Counting the levels of a sum of two powers

In the continuum in three dimensions, H = −∇² + V(r) (ħ = 1, mass ½), with V(r) = r³ + 15√r. For E = 40, 33 and 26, limit the number N(ℓ) of levels below E with angular momentum ℓ, and the total Σ(2ℓ + 1)N(ℓ).

Limits and their constants are rounded outwards to the digits shown (lower ones down, upper ones up), before being turned into whole counts. The tables' limits and the percentages come from the printed numbers.

In t = ln r, N(ℓ) counts the levels of −d²/dt² − q below −λ², where λ = ℓ + ½ and q = r²(E − V). At E = 40, q = 40r² − 15r^(5/2) − r⁵, which peaks at r ≈ 1.8 and vanishes at 2.53. As q ≤ 45.51 ≤ 7.5², only ℓ ≤ 6 can count (Hardy). Each nodal interval needs its own share of ∫q₊^p dt, where q₊ = max(q, 0) (Bargmann for p = 1, otherwise Glaser–Martin–Grosse–Thirring):
∫q₊ dt ≈ 46.199, times 1/2, gives N ≤ 23.10/λ
∫q₊² dt ≈ 1387.8, times 3/16, gives N ≤ 260.3/λ³
∫q₊⁴ dt ≈ 1956000, times 945/8192, gives N ≤ 225700/λ⁷
∫√q₊ dt ≈ 10.850, times 2/π, gives N ≤ 6.91, as V is monotonic (Calogero–Cohn)
Solvable wells in t, with y ∝ r^b, give both limits. Morse's c + A(2y − y²) has ⌈(√A − √(λ² − c))/|b| − ½⌉ levels. A negative count means none. Interval arithmetic proves:
(a) Aimed at ℓ = 0, y = (r/1.8)^(5/2) allows q ≥ 45(2y − y²), so N ≥ ⌈2.183 − 2λ/5⌉.
(b) Aimed at ℓ = 0, y = (r/1.8)² allows q ≤ 0.13 + 50(2y − y²), so N ≤ ⌈3.036 − √(λ² − 0.13)/2⌉.
The table has the three integral limits that depend on λ, which are to be rounded down, and the lettered ones, which are to be rounded up. Then come the range that all the limits prove, Calogero and Cohn's included, and the true N from a validated node count.
ℓ | p=1 | p=2 | p=4 | (a) | (b) | proved | N
0 | 46.2 | 2090 | 28900000 | 1.98 | 2.87 | 2–3 | 3
1 | 15.4 | 77.2 | 13300 | 1.58 | 2.31 | 2–3 | 3
2 | 9.24 | 16.7 | 370 | 1.18 | 1.80 | 2 | 2
3 | 6.60 | 6.08 | 35.1 | 0.78 | 1.30 | 1–2 | 2
4 | 5.14 | 2.86 | 6.05 | 0.38 | 0.80 | 1 | 1
5 | 4.20 | 1.57 | 1.49 | −0.02 | 0.30 | 0–1 | 1
6 | 3.56 | 0.95 | 0.47 | −0.42 | −0.20 | 0 | 0
The total, 56, is bracketed by 2 + 6 + 10 + 7 + 9 = 34 and 3 + 9 + 10 + 14 + 9 + 11 = 56. For ℓ ≤ 6, Bargmann alone allows 306, and all the integrals 125. Numerically, as λ rises from ½, N drops at λ ≈ 1.83, 3.76 and 5.74. These have Σλ ≈ 11.33 and Σλ³ ≈ 248.4, which are 49% and 95% of their Lieb–Thirring limits, 23.10 and 260.3.

At E = 33, q = 33r² − 15r^(5/2) − r⁵, which peaks at r ≈ 1.6 and vanishes at 2.21. As q ≤ 25.48 ≤ 5.5², only ℓ ≤ 4 can count. The integrals are about 26.4801, 446.35, 197400 and 8.2794, so N ≤ 13.25/λ, 83.70/λ³, 22780/λ⁷ and 5.28.
(a) Aimed at ℓ = 0, y = (r/1.6)^(5/2) allows q ≥ 25(2y − y²), so N ≥ ⌈1.500 − 2λ/5⌉.
(b) Aimed at ℓ = 0, y = (r/1.6)² allows q ≤ 0.16 + 30(2y − y²), so N ≤ ⌈2.239 − √(λ² − 0.16)/2⌉.
ℓ | p=1 | p=2 | p=4 | (a) | (b) | proved | N
0 | 26.5 | 670 | 2920000 | 1.30 | 2.09 | 2–3 | 2
1 | 8.84 | 24.8 | 1340 | 0.90 | 1.52 | 1–2 | 2
2 | 5.30 | 5.36 | 37.4 | 0.50 | 1.01 | 1–2 | 1
3 | 3.79 | 1.96 | 3.55 | 0.10 | 0.51 | 1 | 1
4 | 2.95 | 0.92 | 0.61 | −0.30 | −0.002 | 0 | 0
The total, 20, is bracketed by 2 + 3 + 5 + 7 = 17 and 3 + 6 + 10 + 7 = 26.

At E = 26, q = 26r² − 15r^(5/2) − r⁵, which peaks at r ≈ 1.3 and vanishes at 1.80. As q ≤ 11.38 ≤ 3.5², only ℓ ≤ 2 can count. The integrals are about 12.259, 92.636, 8180.1 and 5.6992, so N ≤ 6.130/λ, 17.37/λ³, 943.7/λ⁷ and 3.63.
(a) Aimed at ℓ = 0, y = (r/1.3)^(5/2) allows q ≥ 11(2y − y²), so N ≥ ⌈0.826 − 2λ/5⌉.
(b) Aimed at ℓ = 2, y = (r/1.3)² allows q ≤ 0.98 + 11(2y − y²), so N ≤ ⌈1.159 − √(λ² − 0.98)/2⌉ for λ² > 0.98.
(c) Aimed at ℓ = 0, y = (r/1.4)² allows q ≤ 0.17 + 16(2y − y²), so N ≤ ⌈1.500 − √(λ² − 0.17)/2⌉.
ℓ | p=1 | p=2 | p=4 | (a) | (b) | (c) | proved | N
0 | 12.3 | 139 | 121000 | 0.62 | none | 1.36 | 1–2 | 2
1 | 4.09 | 5.15 | 55.3 | 0.22 | 0.60 | 0.78 | 1 | 1
2 | 2.46 | 1.12 | 1.55 | −0.18 | 0.02 | 0.27 | 0–1 | 0
The total, 5, is bracketed by 1 + 3 = 4 and 2 + 3 + 5 = 10.